12 repelling beads joined by 14 springs

Classical beads a to l move in three dimensions. Each of the springs ab, bc, be, cd, cl, de, dj, ef, fg, fj, gh, gk, hi, hj has the energy r²/2, and each of the 66 pairs of beads adds 1/r, r being their distance. Springs can cross. Enclose the lowest energy E₀.

Bounds are rounded outwards (lower ones down, upper ones up), the best c down, and energies in other dimensions up. Gaps come from the printed bounds.

For any w > 0, 1/r ≥ m(w) − wr²/2 with m = (3/2)w^(1/3), and equality at w = 1/r³. Giving each pair a weight w leaves Σ m(w) plus a quadratic form in the positions, with the matrix Ω = L − L(w), where L is the springs' graph Laplacian and L(w) that of the weights. So Ω ⪰ 0 proves E₀ ≥ Σ m(w).

Equal weights. The degrees are 1, 3, 3, 3, 3, 3, 3, 3, 1, 3, 1, 1, and det(λ − L) = λ(λ − 1)(λ − 2)(λ − 3)(λ² − 4λ + 1)(λ³ − 8λ² + 17λ − 8)(λ³ − 10λ² + 27λ − 14). Its lowest nonzero root, 0.2679, must cover the eigenvalue 12w of L(w), so w = 0.02232 (rounded down) and E₀ ≥ 27.87.

Paths. There are 14, 18, 16, 10, 6, 2 pairs at graph distances D = 1, 2, 3, 4, 5, 6. Try w = c/D³. By Cauchy–Schwarz a pair's r² is at most D times the sum of r² along a shortest path, so it loads each spring there by c/D², shared equally among such paths. The loads, divided by c, are
dj ef: 1 + 3/4 + 5/9 + 5/16 + 3/25 + 1/36 = 2.7658
be cd fg hj: 1 + 3/4 + 4/9 + 4/16 + 3/25 + 1/36 = 2.5922
bc gh: 1 + 3/4 + (8/3)/9 + (7/6)/16 + 1/25 + (1/2)/36 = 2.1731
ab cl gk hi: 1 + 2/4 + 3/9 + 2/16 + 2/25 + 1/36 = 2.0661
de fj: 1 + 2/4 + (7/3)/9 + (11/6)/16 + 1/25 + (1/2)/36 = 1.9277
Loads up to 1 keep Ω ⪰ 0, so c ≈ 0.3616. The unrounded c gives m ≈ 1.0686, 0.5343, 0.3562, 0.2672, 0.2137, 0.1781 and E₀ ≥ 34.58. Testing Ω directly allows c = 0.4421, for 36.98.

Free weights. E is convex in the Gram matrix of the beads, so its minimum in 11 dimensions is easy to find, and its unrounded distances give the best w, here rounded down.
pairs | D | r | w | m
ab cl gk hi | 1 | 1.278 | 0.479 | 1.17364
bc gh | 1 | 1.344 | 0.412 | 1.11615
be cd fg hj | 1 | 1.457 | 0.323 | 1.02918
de fj | 1 | 1.176 | 0.615 | 1.27561
dj ef | 1 | 1.519 | 0.285 | 0.98713
ac bl gi hk | 2 | 2.400 | 0.0723 | 0.62489
ae dl fk ij | 2 | 2.576 | 0.0585 | 0.58230
bd ce fh gj | 2 | 1.924 | 0.14 | 0.77887
bf cj dh eg | 2 | 2.975 | 0.0379 | 0.50385
df ej | 2 | 1.921 | 0.141 | 0.78072
ad el fi jk | 3 | 3.201 | 0.0304 | 0.46815
af di ek jl | 3 | 4.027 | 0.0153 | 0.37238
al ik | 3 | 3.073 | 0.0344 | 0.48784
bg ch | 3 | 4.428 | 0.0115 | 0.33858
bj cf dg eh | 3 | 3.229 | 0.0296 | 0.46400
ag bk ci hl | 4 | 5.437 | 0.00622 | 0.27586
aj dk ei fl | 4 | 4.453 | 0.0113 | 0.33660
bh cg | 4 | 4.627 | 0.01 | 0.32317
ah bi ck gl | 5 | 5.805 | 0.00511 | 0.25836
ak il | 5 | 6.309 | 0.00398 | 0.23771
ai kl | 6 | 7.017 | 0.00289 | 0.21366
Ω has the diagonal 0.281, 1.473, 1.473, 1.313, 1.313, 1.313, 1.473, 1.473, 0.281, 1.313, 0.281, 0.281, and exact elimination finds only the positive pivots 0.281, 0.506, 1.05, 0.987, 0.392, 0.482, 0.785, 1.20, 0.03, 0.02, 0.0004. So E₀ ≥ 38.993. Weights of 14 digits (0.01 s) give 39.012278, and with the best of 150 descents in 3D,
39.012278 ≤ E₀ ≤ 39.012279.

Relative to the upper bound, the gap is 29% with equal weights, 11% with paths, 5.2% with the best c and under 0.0001% with free weights. The relaxed optimum spans 2 dimensions (numerically), with Σx² = 61.7, 12.6 along its principal axes. In a ground state the form ½ Σ Ω_ij x_i·x_j of the 14-digit weights can't exceed their gap, 1×10⁻⁶. Past its lowest 3, the eigenvalues of that Ω exceed 0.046, so the squared distances from a plane sum to at most 5×10⁻⁵. In 1D the best found is 51.200.